Weighted cluster bounds for the Hubbard model on the kagome lattice at n = 1/2

Spin-½ electrons move on an infinite two-dimensional lattice with sites A, B and C in each cell. Each cell's bonds, with the far end's cell offset in brackets, are A–B, A–C, B–C, B–A(1,0), C–A(0,1), B–C(1,−1). Each site has four bonds.

  H = −Σ_bonds t T_ij + Σ_sites U d_i,

with T_ij = Σ_σ (c†_iσ c_jσ + h.c.), n_i = n_i↑ + n_i↓ and d_i = n_i↑ n_i↓. Here t = 1 and U = 4. There are n = 1/2 electrons per site, or 3/2 per cell, and e is the ground-state energy per site. How well do clusters of 2 to 9 sites, and stars, bound e from below?

Bounds are rounded outwards (lower ones down, upper ones up), and levels are rounded down unless marked “about”. Unless stated otherwise, gaps and percentages come from the printed numbers.

Single bonds. Sharing each site's terms equally among its bonds writes H as a sum of two-site operators h.
  6 per cell: h = −T_12 + (d_1 + d_2). Its covalent and even ionic singlets form [[0, −2], [−2, 1]]. With N = 0 to 4 electrons the lowest levels are 0, −1, 0.5 − 0.5√17 ≥ −1.5616, 0 and 2.
A bond holds N = 1 on average, and that level lies on the levels' lower convex hull, so e ≥ 2 × [−1] = −2.0000.

Stars. Give each site its own terms, with μ = −0.5, and half of each of its bonds. Its neighbours then enter through a single orbital 2, with hopping ½√(Σt²).
  Σt² = 4 × 1², so h = −T_12 + 4 d_1 + 0.5 n_1, with lowest levels 0, 0.25 − 0.25√17 ≥ −0.7808, −1.3253, 2.75 − 0.25√97 ≥ 0.2877 and 5 for N = 0 to 4.
So e ≥ [3 × (−1.3253) − 0.5 × 1.5]/3 = −1.5753.

Upper bounds come from trial states. Uncorrelated sites, filled at random so as to minimize just the on-site terms, have energy 0. A Hartree–Fock state with no appreciable local spins and about equal densities on all sites gives e ≤ −1.1801. Separate strips holding 8/9 of the bonds, in matrix-product states of bond dimension 120, give e ≤ −1.1586. A gap is the distance from a lower bound to −1.1801, relative to the energy 1.1801 gained over the uncorrelated sites.

Anderson's clusters. Averaging a ground state over the lattice's symmetries keeps its energy and gives equivalent terms equal means. All sites are equivalent. So if a cluster operator h has the same total coefficient, for each type of term, as one cell of H − μ Σ n_i, then 3e − 1.5μ = ⟨h⟩, which is at least the lowest level λ of h over all sectors of particle number and Sᶻ. Each bound has its own best μ, and a cluster's means refer to a mixture of the lowest states of h with the right density. The table gives the lower bound on e when each total is shared equally, and when the shares are optimized. Sites are named by position, so B10 is site B of cell (1,0).
row | sites | shape | bonds | largest sector | equal weights | optimized | gap | seconds
(a) | A00 B00 C00 | triangle | 3 | 9 | −1.8214 | −1.8214 | 54% | <0.1
(b) | A00 B00 C00 A01 | triangle, one dangling site | 4 | 36 | −1.9372 | −1.8082 | 53% | 0.1
(c) | A01 B01 C01 C10 A11 | two triangles | 6 | 100 | −1.6769 | −1.5516 | 31% | 0.2
(d) | A01 B01 C01 A02 C10 A11 | two triangles, one dangling site | 7 | 400 | −1.6647 | −1.4994 | 27% | 0.5
(e) | A01 B01 C01 A10 B10 C10 A11 | three triangles | 9 | 1225 | −1.6262 | −1.4356 | 22% | 1
(f) | A01 B01 C01 A02 B02 C10 A11 C11 | two triangles, 6-ring | 10 | 4900 | −1.5144 | −1.4323 | 21% | 8
(g) | A01 B01 C01 A02 C10 A11 B11 C11 | three triangles, one dangling site | 10 | 4900 | −1.6610 | −1.4351 | 22% | 14
(h) | A01 B01 C01 A10 B10 C10 A11 B11 C11 | four triangles | 12 | 15876 | −1.5463 | −1.3696 | 16% | 24
With equal weights (b), (g) and (h) each lose to some smaller cluster. Optimized, (d) with 6 sites beats every equal-weight row.

Number the sites as listed, from 1. Row (b) has bonds 12 13 23 34. Its optimized weights, at μ = −1.35, round to
  h = −0.49 T_12 − 4(T_13 + T_23)/2 − 1.51 T_34 + 4.6(d_1 + d_2)/2 + 6.47 d_3 + 0.93 d_4 + 1.3(n_1 + n_2)/2 + 2.8 n_3 − 0.05 n_4.
With 0, 1, 2, … electrons the lowest levels are about 0.00, −2.02, −3.399, −3.12, −2.30, −0.19, 3.02, 9.60, 20.10. The proved minimum gives e ≥ [−3.3995 − 1.35 × 1.5]/3 ≥ −1.8082.

Row (c) has bonds 12 13 23 24 25 45. Its optimized weights, at μ = −0.5, round to
  h = −5.96(T_12 + T_23 + T_24 + T_25)/4 − 0.04(T_13 + T_45)/2 + 4.62(d_1 + d_3 + d_4 + d_5)/4 + 7.38 d_2 − 0.56(n_1 + n_3 + n_4 + n_5)/4 + 2.06 n_2.
The levels are about 0.00, −2.23, −3.905, −3.904, −3.905, −3.66, −2.75, −1.78, −0.81, 4.61, 15.00. The proved minimum gives e ≥ [−3.9049 − 0.5 × 1.5]/3 ≥ −1.5517. A separate certificate, not shown, has less rounded coefficients, and its own minimum over all particle numbers gives −1.5516.

Row (d) has bonds 12 13 23 25 26 34 56. Its optimized weights, at μ = −1.01, round to
  h = −0.85 T_12 − 0.2 T_13 − 1.82 T_23 − 2.37(T_25 + T_26)/2 − 0.89 T_34 + 0.13 T_56 + 0.93 d_1 + 6.68 d_2 + 3.07 d_3 − 0.11 d_4 + 1.43(d_5 + d_6)/2 − 0.2 n_1 + 1.78 n_2 + 0.89 n_3 + 0.44 n_4 + 0.12(n_5 + n_6)/2.
The levels are about 0.00, −1.76, −2.983, −2.986, −2.986, −2.964, −2.78, −2.23, −1.53, 0.16, 2.63, 8.59, 18.06. The proved minimum gives e ≥ [−2.9858 − 1.01 × 1.5]/3 ≥ −1.5003. A separate certificate with less rounded coefficients gives −1.4994.

Row (e) has bonds 12 13 23 26 27 45 46 56 67. In its certificate, at μ = −1.09, h is the sum over rows of the coefficient times the average of the operators.
operators | equal share | mean at equal shares (uncertified) | optimized coefficient, rounded
T_ij, total −6:
  T_12, T_23, T_46, T_56 | 4/9 | 0.97 | −3.6
  T_13, T_45 | 2/9 | 0.93 | 0.36
  T_26 | 1/9 | 0.70 | −1.88
  T_27, T_67 | 2/9 | 0.78 | −0.88
d_i, total 12:
  d_1, d_3, d_4, d_5 | 4/7 | 0.03 | 0.83
  d_2, d_6 | 2/7 | 0.07 | 10.4
  d_7 | 1/7 | 0.01 | 0.77
n_i, total 3.27:
  n_1, n_3, n_4, n_5 | 4/7 | 0.48 | 0.66
  n_2, n_6 | 2/7 | 0.64 | 2.82
  n_7 | 1/7 | 0.32 | −0.21
The levels are about 0.00, −1.59, −2.648, −2.671, −2.674, −2.671, −2.650, −2.51, −2.34, −2.17, −1.66, 0.30, 2.85, 9.85, 18.54. The proved minimum gives e ≥ [−2.6745 − 1.09 × 1.5]/3 = −1.4365. A separate certificate with less rounded coefficients gives −1.4356. Equal weights let ⟨n_2⟩ exceed ⟨n_7⟩ by 0.32, and the optimum brings both to about 0.50.

Reweighting (e) gains 0.1906, or 43% of its gap at equal weights. By the unrounded bounds of separate runs, reweighting only n_i gives 21% of that gain, only d_i gives 15% and only T_ij gives 7%. Reweighting all but n_i gives 64%, all but d_i gives 76% and all but T_ij gives 23%.

The gap 0.2555 of (e) splits among the terms of H by the difference of their uncertified means:
term | coefficient per site | mean in the bound | in the best trial state | part of the gap
T_ij | −2 | 0.77494 | 0.71472 | 0.1204
d_i | 4 | 0.02859 | 0.06231 | 0.1349
These approximate parts add up to 0.2553.

Result: −1.3696 ≤ e ≤ −1.1801, a gap of 16%. The lower bound comes from row (h), by a separate certificate that is not shown.